Temple and Schur bounds for V₆ as a fan of 4 triangles

All 6 sites are V⁴⁺ (s = 1/2). H = Σ J Sᵢ·Sⱼ over 9 bonds (model values, cm⁻¹):
J = 100 on 1–2, 1–6, 2–3, 2–6, 3–4, 3–6, 4–5, 4–6, 5–6
Bound E(S), the lowest energy of total spin S, and find the ground state's spin.

Bounds are rounded outwards (lower ones down, upper ones up), and the squared elements w and the terms of Schur's sum are rounded up. Errors and differences come from the printed numbers.

With S(…) summing spins, H is H₀ = 100 S(1,3)·S₂ + 100 S₄·S₅ + 100 S(1…5)·S₆ plus V = 100 S₃·S₄. If S(1,3), S(1,2,3), S(4,5) and S(1…5) have spins a, b, c and d, H₀ has Kambe's levels ε = −50 a(a+1) + 50 b(b+1) + 50 c(c+1) − 50 d(d+1) + 50 S(S+1) − 150. Also 100 S₃·S₄ ≥ −100×(1/2)×(1/2 + 1) = −75.

By Weyl, a sector's nth level is at least its nth ε − 75; ρ is this bound for n = 2. Its first Kambe state has ⟨H⟩ = η ≥ E, where each bond of V adds J × projection factors × the dot product of the groups it joins. V's squared elements w to other states follow from 6j symbols, and only nonzero ones are listed. Temple gives E ≥ η − Σw/(ρ − η) if η < ρ. The Schur complement gives E ≥ L if L < ρ and Σ w/(ε − 75 − L) ≤ η − L.

S = 0, 5 multiplets: (a, b, c, d) = (1, 1/2, 0, 1/2) at ε = −250, (0, 1/2, 0, 1/2) at −150, (1, 1/2, 1, 1/2) at −150, (0, 1/2, 1, 1/2) at −50, …
  η = −250 + 0 = −250, and ρ = −225.
  To (1, 1/2, 1, 1/2) at −150: w = 100²×1/12 < 833.4
  To (0, 1/2, 1, 1/2) at −50: w = 100²×1/16 = 625
  To (1, 3/2, 1, 1/2) at 0: w = 100²×1/24 < 416.7
  Temple: E ≥ −250 − 1875.1/25 ≥ −325.1.
  Schur: L = −273.5 works, as 833.4/48.5 + 625/148.5 + 416.7/198.5 ≤ 17.19 + 4.21 + 2.1 = 23.5 ≤ 23.5.

S = 1, 9 multiplets: (a, b, c, d) = (1, 1/2, 1, 3/2) at ε = −200, (1, 1/2, 0, 1/2) at −150, (1, 3/2, 0, 3/2) at −150, (0, 1/2, 1, 3/2) at −100, …
  η = −200 + 100×(2/3)×(1/2)×(1/2) = −550/3, between −183.34 and −183.33, and ρ = −225.
  To (1, 3/2, 0, 3/2) at −150: w = 100²×1/48 < 208.4
  To (0, 1/2, 1, 3/2) at −100: w = 100²×1/48 < 208.4
  To (1, 3/2, 1, 3/2) at −50: w = 100²×5/144 < 347.3
  Temple fails, as η ≥ ρ.
  Schur: L = −230.3 works, as 208.4/5.3 + 208.4/55.3 + 347.3/105.3 ≤ 39.33 + 3.77 + 3.3 = 46.4 ≤ 46.96.

Diagonalization certifies −267.79 ≤ E(0) ≤ −267.78. Errors from that upper end, relative to η − E ≈ −250 + 267.78 = 17.78, with Schur and Ritz keeping the lowest Kambe states exactly:
  Weyl: ≥ −325 (322%)
  Temple: ≥ −325.1 (322%)
  1 state: ≥ −273.5 (32%), ≤ −250 (100%)
  3 states: ≥ −270.2 (14%), ≤ −261.4 (36%)
  4 states: ≥ −267.98 (1.1%), ≤ −266.83 (5.3%)
Second-order perturbation theory, −250 − 833.4/100 − 625/200 − 416.7/250 ≈ −263.1, is too high by 26% of η − E.

For other spins Weyl gives E(2) ≥ −175 from (1, 3/2, 1, 5/2), E(3) ≥ 125 from (1, 3/2, 1, 5/2). So S = 0 is lowest, by between −230.3 + 267.78 = 37.48 and −183.33 + 267.79 = 84.46 cm⁻¹.